Finite-size gap criteria for a 5-state chain with a matrix-product ground state

On an infinite chain with the states |0⟩, |1⟩, |2⟩, |3⟩, |4⟩, Ω has amplitudes ⋯A(s₁)A(s₂)⋯, where
A(0) = [[1,0,0], [0,1,0], [0,0,1]]
A(1) = [[0,0,0], [1,0,0], [0,1,0]]
A(2) = [[0,0,1], [0,0,0], [0,1,0]]
A(3) = [[0,1,0], [0,0,1], [0,0,0]]
A(4) = [[1,0,0], [0,1,0], [0,0,−1]]
In H = Σhᵢ, each h projects 2 adjacent sites on the kernel of their density matrix in Ω. Bound the bulk gap Δ.

All bounds are rounded outwards (lower ones down, upper ones up). The percentage width comes from the printed bounds, as does the percentage after “at least”, which is rounded down.

The entries of A(s₁)A(s₂) give the 2-site states that occur in Ω:
(1,1): |00⟩ + |04⟩ + |31⟩ + |40⟩ + |44⟩
(1,2): |03⟩ + |21⟩ + |22⟩ + |30⟩ + |34⟩ + |43⟩
(1,3): |02⟩ + |20⟩ − |24⟩ + |33⟩ + |42⟩
(2,1): |01⟩ + |10⟩ + |14⟩ + |41⟩
(2,2): |00⟩ + |04⟩ + |13⟩ + |31⟩ + |32⟩ + |40⟩ + |44⟩
(2,3): |03⟩ + |12⟩ + |30⟩ − |34⟩ + |43⟩
(3,1): |11⟩ + |21⟩
(3,2): |01⟩ + |02⟩ + |10⟩ + |14⟩ + |20⟩ + |24⟩ − |41⟩ − |42⟩
(3,3): |00⟩ − |04⟩ + |13⟩ + |23⟩ − |40⟩ + |44⟩
They span 9 of 25 dimensions. Products of length 2 span all 3×3 matrices and 3 sites have exactly 9 zero-energy states. So on any longer stretch those differ only by their end indices, and Ω is the infinite chain's only one. The range of h is the orthogonal complement, spanned by these orthogonal vectors (squared norms in brackets):
φ₁ = |00⟩ − |44⟩ (2); φ₂ = |04⟩ − |40⟩ (2); φ₃ = |13⟩ − |23⟩ − |32⟩ (3); φ₄ = |00⟩ + |04⟩ − 4|31⟩ + |40⟩ + |44⟩ (20); φ₅ = 3|00⟩ − 3|04⟩ − 4|13⟩ − 8|23⟩ + 4|32⟩ − 3|40⟩ + 3|44⟩ (132)
φ₆ = |01⟩ − |10⟩ (2); φ₇ = |02⟩ − |20⟩ (2); φ₈ = |24⟩ + |42⟩ (2); φ₉ = |01⟩ + |10⟩ − 2|14⟩ (6); φ₁₀ = |02⟩ + |20⟩ − |24⟩ − 4|33⟩ + |42⟩ (20); φ₁₁ = 2|01⟩ − 3|02⟩ + 2|10⟩ + 2|14⟩ − 3|20⟩ − 3|24⟩ − 6|41⟩ + 3|42⟩ (84)
φ₁₂ = |03⟩ − |30⟩ (2); φ₁₃ = |11⟩ − |21⟩ + |22⟩ (3); φ₁₄ = |03⟩ + |30⟩ − 2|43⟩ (6); φ₁₅ = |03⟩ + |11⟩ − 3|12⟩ − |21⟩ − 2|22⟩ + |30⟩ + |43⟩ (18); φ₁₆ = |03⟩ + 7|11⟩ + 15|12⟩ − 7|21⟩ − 14|22⟩ + |30⟩ + 18|34⟩ + |43⟩ (846)

H² is H plus anticommutators, and only those of overlapping terms can be negative. Projectors obey {h₁,h₂} ≥ −c(h₁ + h₂), where c² is the largest eigenvalue x < 1 of h₁h₂. Its distinct blocks with such an x above 0:
On the 41 states connected to |000⟩ h₁ and h₂ have ranks 26 and 26; x = 0.779
On the 42 states connected to |001⟩ h₁ and h₂ have ranks 27 and 27; x = 0.747
On the 42 states connected to |003⟩ h₁ and h₂ have ranks 27 and 27; x = 0.799
So c ≤ 0.894: H² ≥ (1 − 2c)H has coefficient −0.788 and fails.

Finite-size criteria. Let εₘ be the least nonzero level of m consecutive terms. Here ε₃ ≥ 0.0876, so for weights wⱼ the translates of (Σwⱼhⱼ)² sum to at least ε₃(Σwⱼ)²H/3, by Cauchy–Schwarz. That sum counts the products of terms n apart with weight qₙ = Σwⱼwⱼ₊ₙ. Compared with q₁H², it lacks only products of commuting terms, which are ≥ 0, and h² = h bounds its excess.
Knabe's flat weights: w = (1, 1, 1), q = (3, 2, 1), so 2H² + H ≥ (3²/3)·0.0876H, which is empty unless ε₃ > 1/3.
Gosset and Mozgunov's j(m + 1 − j): w = (3, 4, 3), q = (34, 24, 9), so 24H² + 10H ≥ (10²/3)·0.0876H, which is empty unless ε₃ > 3/10.

The transfer map E(X) = ΣA(s)XA(s)ᵀ is [[2,1,1], [1,2,1], [0,2,2]] on X₁₁,X₂₂,X₃₃ and [[2,1,0], [1,0,0], [0,1,0]] on X₁₂,X₂₃,X₃₁ (likewise transposed). From x²(x − 1)²(x − 4)(x² − 2x − 1)² = 0 its top eigenvalue is λ = 4, with left eigenvector L = diag(2, 4, 3) and right R = diag(1, 1, 1). The next in modulus is 2.414, so the correlation length is 1.98.

Upper bound. Superpose, with phases zˣ = e^(ikx), the states in which site x has B in place of A, where B(0) = 3e₁₂ + e₂₃, B(1) = e₁₁ + 4e₂₂, B(2) = e₂₂, B(3) = 0, B(4) = 3e₁₂ − e₂₃ in matrix units eᵢⱼ. A term of H feels only the copies with B under it, and each φ contributes:
φ | N = ⟨φ|BA + zAB⟩ | tr(N†LNR)/‖φ‖²
φ₁ | 2ze₂₃ | 8
φ₂ | −2ze₂₃ | 8
φ₃ | (1−z)e₁₂ + 3e₂₃ | 40/3 − (4/3) cos k
φ₄ | (12−4z)e₁₂ | 16 − (48/5) cos k
φ₅ | (−4+4z)e₁₂ − 12e₂₃ | 160/33 − (16/33) cos k
φ₆ | (2+z)e₁₁ + (−3+z)e₂₂ − ze₃₃ | 53/2 − 8 cos k
φ₇ | ze₂₂ − ze₃₃ | 7/2
φ₈ | ze₂₂ − ze₃₃ | 7/2
φ₉ | (2+z)e₁₁ + (−3+z)e₂₂ + 3ze₃₃ | 77/6 − (8/3) cos k
φ₁₀ | 2ze₂₂ + 2ze₃₃ | 7/5
φ₁₁ | (−8−4z)e₁₁ + (12−4z)e₂₂ | 200/21 − (64/21) cos k
φ₁₂ | (3−z)e₁₃ | 10 − 6 cos k
φ₁₃ | (3+z)e₂₁ + ze₃₂ | 43/3 + 8 cos k
φ₁₄ | (−3+z)e₁₃ | 10/3 − 2 cos k
φ₁₅ | (3+z)e₁₃ + (3+z)e₂₁ − 5ze₃₂ | 15/2 + 2 cos k
φ₁₆ | (21−17z)e₁₃ + (21+7z)e₂₁ + ze₃₂ | 1141/282 − (14/47) cos k
The sum 146.65 − 23.430 cos k, over λ²tr(LR) = 144, is the energy per site: 0.8557 at k = 0. Copies 0,1,2,3 sites apart overlap by 19/6, 49/36, 49/48, 343/576, and the Fourier sum of all overlaps is the squared norm per site, 197/18. So Δ ≤ 0.0782. The single mode Σₓe^(ikx)(Oₓ − ⟨O⟩)Ω with O = |1⟩⟨0| and k = 0 gives 0.448. Optimizing B on 1, 2, 3 sites (36, 180, 900 parameters, 6 s) gives Δ ≤ 0.0724, 0.0613, 0.0598 at k = 0.

The lower bounds from each length follow, but no length makes a finite-size criterion positive. A semidefinite program also finds a γ for which H² − γH splits into positive m-term pieces and positive distant products, so Δ ≥ γ.
m | largest matrix | εₘ ≥ | unknowns in the program | γ | seconds
2 | 42 | 0.1061 | 51 | fails (≈ −0.47) | 0.07
3 | 209 | 0.0876 | 2301 | 0.0199 | 5

So 0.0199 ≤ Δ ≤ 0.0598, a width of 67% of the upper bound. The level ε₃ exceeds Δ by at least 46%.